Casimir inequalities for a spin-½ Heisenberg strip with three sites and one pentagon per cell

Each cell n ∈ ℤ has spins aₙ, bₙ and cₙ of length ½ (ħ = 1), and

H = Σₙ [aₙ·bₙ + 2 (aₙ·cₙ + cₙ·aₙ₊₁ + bₙ·bₙ₊₁)].

Bound the ground-state energy per cell, e, in exact rationals by adding angular momenta.

Bounds and percentage ranges are rounded outwards (lower ends down, upper ends up), but a fraction's decimal after ≈ is rounded to the nearest. The gap and percentages come from the printed bounds.

Averaged over n, let x = ⟨aₙ·bₙ⟩, y = ⟨aₙ·cₙ + cₙ·aₙ₊₁⟩/2 and z = ⟨bₙ·bₙ₊₁⟩, so that e = x + 4y + 2z. A block here is two groups of spins, with one coupling inside each and one between them. The pairs in a group of total length A add up to [A(A + 1) − Σs(s + 1)]/2, and groups of lengths A ≥ B have a scalar product in [−B(A + 1), AB]. A block's lowest level, averaged over its images under the lattice's symmetries, is a linear inequality on the means, and a linear program combines these.

Single bonds give x ≥ −3/4, y ≥ −3/4 and z ≥ −3/4, so e ≥ −3/4 − 3 − 3/2 = −21/4 = −5.25.

Blocks of three spins:
- b₂·(b₁ + a₂) ≥ −½×(1 + 1), so x + z ≥ −1 (the last optimum had −3/2).
- c₁·(a₁ + a₂) ≥ −½×(1 + 1), so y ≥ −1/2 (was −3/4).
- b₂·(b₁ + b₃) ≥ −½×(1 + 1), so z ≥ −1/2 (was −3/4).
Then e = (x + z) + 4y + z ≥ −1 − 2 − 1/2 = −7/2 = −3.5. An optimal point is x = −1/2, y = −1/2, z = −1/2.

Blocks of four spins:
- b₂·(b₁ + a₂ + b₃) ≥ −½×(3/2 + 1), so x + 2z ≥ −5/4 (was −3/2).
Then e = (x + 2z) + 4y ≥ −5/4 − 2 = −13/4 = −3.25. An optimal point is x = −1/4, y = −1/2, z = −1/2. Such blocks of five or six gain nothing in x, y and z alone.

Bring in the uncoupled p = ⟨bₙ·cₙ + cₙ·bₙ₊₁⟩/2 and q = ⟨cₙ·cₙ₊₁⟩, which must cancel in the end:
- With c₁ + b₂ + c₂ of length ½ or 3/2, 3 a₂·(c₁ + b₂ + c₂) + c₁·b₂ + c₁·c₂ + b₂·c₂ is at least −9/4 − 3/4 = −3 or −15/4 + 3/4 = −3, so 3x + 6y + 2p + q ≥ −3.
- With b₁ + b₂ of length 0 or 1, −2 c₁·(b₁ + b₂) + b₁·b₂ is at least 0 − 3/4 = −3/4 or −1 + 1/4 = −3/4, so z − 4p ≥ −3/4.
- c₁·c₂ ≤ ½×½, so q ≤ 1/4.
Then e = (1/3)(3x + 6y + 2p + q) + 2y + (11/6)z + (1/6)(z − 4p) − (1/3)q ≥ −1 − 1 − 11/12 − 1/8 − 1/12 = −25/8 = −3.125. An optimal point is x = −1/8, y = −1/2, z = −1/2, p = 1/16, q = 1/4.

All two-group blocks of up to six among seven consecutive spins (ordered a₁, b₁, c₁, a₂, …), with 13 unknowns, give e ≥ −571/184 ≈ −3.1033 from 13 inequalities, a separate certificate that is not printed. The uncoupled p and q were picked with hindsight, by trying subsets of the means in this program's certificate.

From above, take products of blocks in which two groups at full length are coupled to their least total spin. The projection theorem gives the moments, and a bond between blocks has their product. Periods of 1, 2 and 3 cells were searched.
- Single spins, repeated every two cells: point a₁, a₂, b₂ up and b₁, c₁, c₂ down. Then x = (−1/4 + 1/4)/2 = 0, y = −1/4 and z = −1/4, so e ≤ −3/2 = −1.5.
- Pairs, repeated every two cells: couple b₁ with b₂ to a singlet, so that ⟨b₁·b₂⟩ = −3/4; likewise c₁ with a₂; likewise c₂ with a₃. Then x = 0, y = (−2×3/4 + 2×0)/4 = −3/8 and z = (−3/4 + 0)/2 = −3/8, so e ≤ −9/4 = −2.25.
- Up to five spins: nothing lower was found.

Numerically, weighted clusters of 13 spins certify e ≥ −2.794 (1 s for the best cluster tried), and a matrix-product state of bond dimension 32 certifies e ≤ −2.686 (0.9 s). The gap between the rational bounds −571/184 (from all two-group blocks) and −9/4 is 0.853, about 32% of |e| ≈ 2.686. By the numerical bounds, the rational lower bound's own error is 36 to 49% of that gap.

The matrix-product state has x = −0.0640, y = −0.4378, z = −0.4357, p = 0.0144 and q = 0.1800 (uncertified). Its excess over −25/8 is the sum of each inequality's slack times its multiplier:

inequality | slack | multiplier | product
3x + 6y + 2p + q ≥ −3 | 0.3900 | 1/3 | 0.1300
y ≥ −1/2 | 0.0622 | 2 | 0.1244
z ≥ −1/2 | 0.0643 | 11/6 | 0.1179
z − 4p ≥ −3/4 | 0.2567 | 1/6 | 0.0428
q ≤ 1/4 | 0.0700 | 1/3 | 0.0233

These products, from the rounded means, add up to 0.4384.

With coupling J on the y and z bonds, e = x + 2Jy + Jz. Keep to coupled pairs. Other blocks then matter too:
- a₁·(b₁ + c₁) ≥ −½×(1 + 1), so x + y ≥ −1.
- a₂·(c₁ + b₂ + c₂) ≥ −½×(3/2 + 1), so x + 2y ≥ −5/4.

J | optimal x, y, z | e ≥
0 to 2/3 | −3/4, −1/4, −1/4 | −3/4 − (3/4)J
2/3 to 4 | −1/4, −1/2, −1/2 | −1/4 − (3/2)J